Free energy of the spin-½ Heisenberg ferromagnet on the dual bow-tie lattice with two types of bond at T = 5

The infinite dual bow-tie lattice has sites A, B and C in each cell (x,y). With a bare letter meaning cell 0, the bonds of type 1 are the translates of A–B, A–B(1,0), B–C and B–C(−1,0); those of type 2 are the translates of A–C(0,−1). Each site has Pauli matrices σ = (X, Y, Z), and H is the sum of −σᵢ·σⱼ over bonds of type 1 and −(1/2) σᵢ·σⱼ over bonds of type 2. Bound f = −T ln tr e^(−H/T) per site.

Bounds are rounded outwards (lower ones down, upper ones up). Gaps and their scale Δ come from the printed numbers, and Δ is rounded up.

Cover the lattice with copies of a tile of N sites. The product of their Gibbs states gives Nf ≤ −T ln tr e^(−H_tile/T) + ⟨cut bonds⟩ (Gibbs–Bogoliubov).

The tile 1 = A, 2 = B, 3 = C has these levels.
total spin 1/2: 0, 4
total spin 3/2: −2
The trace is 4e^(2/5) + 2 + 2e^(−4/5) ≈ 8.866, and the cut bonds average zero, so f ≤ −3.6370.

The tile 1 = A, 2 = B, 3 = C, 4 = A(1,0), 5 = B(1,0), 6 = C(1,0), repeated by (2,0) and (0,1), has these levels.
total spin 0: 3 − √17, 0, 4, 3 + √17, 8
total spin 1: the characteristic polynomial has the factor E³ − 8E² − 20E + 32, and the levels are −2.867, −2, 0 (×2), 1.148, 4 (×3), 9.719
total spin 2: −2√5, −4, −2, 0, 2√5
total spin 3: −6
With them unrounded, the trace is 7e^(6/5) + 5e^(0.89) + 5e^(4/5) + 3e^(0.57) + 8e^(2/5) + … ≈ 86.90, so f ≤ −3.7206.

These are the bounds from the tiles found to keep the most squared coupling, with times that leave out that search.
N | bonds kept | f ≤ | time
3 | 2 of 5 | −3.6370 | 0.01 s
6 | 6 of 10 | −3.7206 | 0.01 s
9 | 10 of 15 | −3.7485 | 0.05 s
12 | 14 of 20 | −3.7627 | 1 s

Now order the sites by y, then x, then letter. Give each a shield, a few earlier sites, and let h be its bonds to earlier sites. By strong subadditivity, f is at least the mean over sites of ⟨h⟩ − T[S(site and shield) − S(shield)]. Each term alone is at least −T ln λmax(R), where R is e^(−h/T) traced over the site.
A has the earlier neighbour C(0,−1), and R = 2.028. Its shield then grows by C(−1,0), A(−1,0), C(1,−1), C(2,−1), C(3,−1).
B has the earlier neighbours A, C(−1,0), A(−1,0), and R has eigenvalues 2.107 (×4), 2.554 (×4). Its shield then grows by C(1,−1), C(2,−1), C(−2,0).
C has the earlier neighbour B, and R = 2.107. Its shield then grows by A, C(1,−1), C(−1,0), C(2,−1), C(−2,0).
So −(5/3) ln(2.028 × 2.554 × 2.107) gives f ≥ −3.99. The Markov entropy decomposition instead minimizes that mean over density matrices that agree wherever their images under H's symmetries overlap, with shields grown to k sites. Its gap to the best tiling's f ≤ −3.7627 is given relative to Δ = 0.367, the most that the best lower bound lets f lie below −T ln 2.
k | unknown averages | f ≥ | gap/Δ | time
1 | 9 | −3.9638 | 55% | 0.2 s
2 | 10 | −3.8811 | 32% | 0.2 s
3 | 20 | −3.8370 | 20% | 0.2 s
4 | 58 | −3.8320 | 19% | 0.3 s
5 | 239 | −3.8320 | 19% | 1 s
6 | 959 | −3.8319 | 19% | 12 s

These are some uncertified averages in the density matrices that attain those bounds, with a dash where none of them holds the sites.
average | k = 1 | k = 2 | k = 6
⟨XX⟩ on A, B | 0.212 | 0.179 | 0.157
⟨XX⟩ on A, C(0,−1) | 0.090 | 0.092 | 0.090
⟨ZZ⟩ on A, C(−1,0) | 0.333 | 0.066 | 0.033
⟨ZZ⟩ on C(0,−1), C(−1,0) | – | 0.302 | 0.003
⟨ZZ⟩ on A, A(−1,0) | 0.333 | 0.333 | 0.033
⟨ZZ⟩ on C(−1,0), A(−1,0) | 0.333 | 0.069 | 0.060

For comparison, the high-temperature series −T ln 2 − (17/8)T⁻¹ + (11/8)T⁻² + (449/192)T⁻³ is no bound. It is set beside the bounds on f here.
T | k = 5 ≥ | tiles ≤ | series
20 | −13.966 | −13.947 | −13.965
10 | −7.130 | −7.093 | −7.128
5 | −3.832 | −3.762 | −3.817
5/2 | −2.354 | −2.227 | −2.213
5/4 | −1.782 | −1.582 | −0.489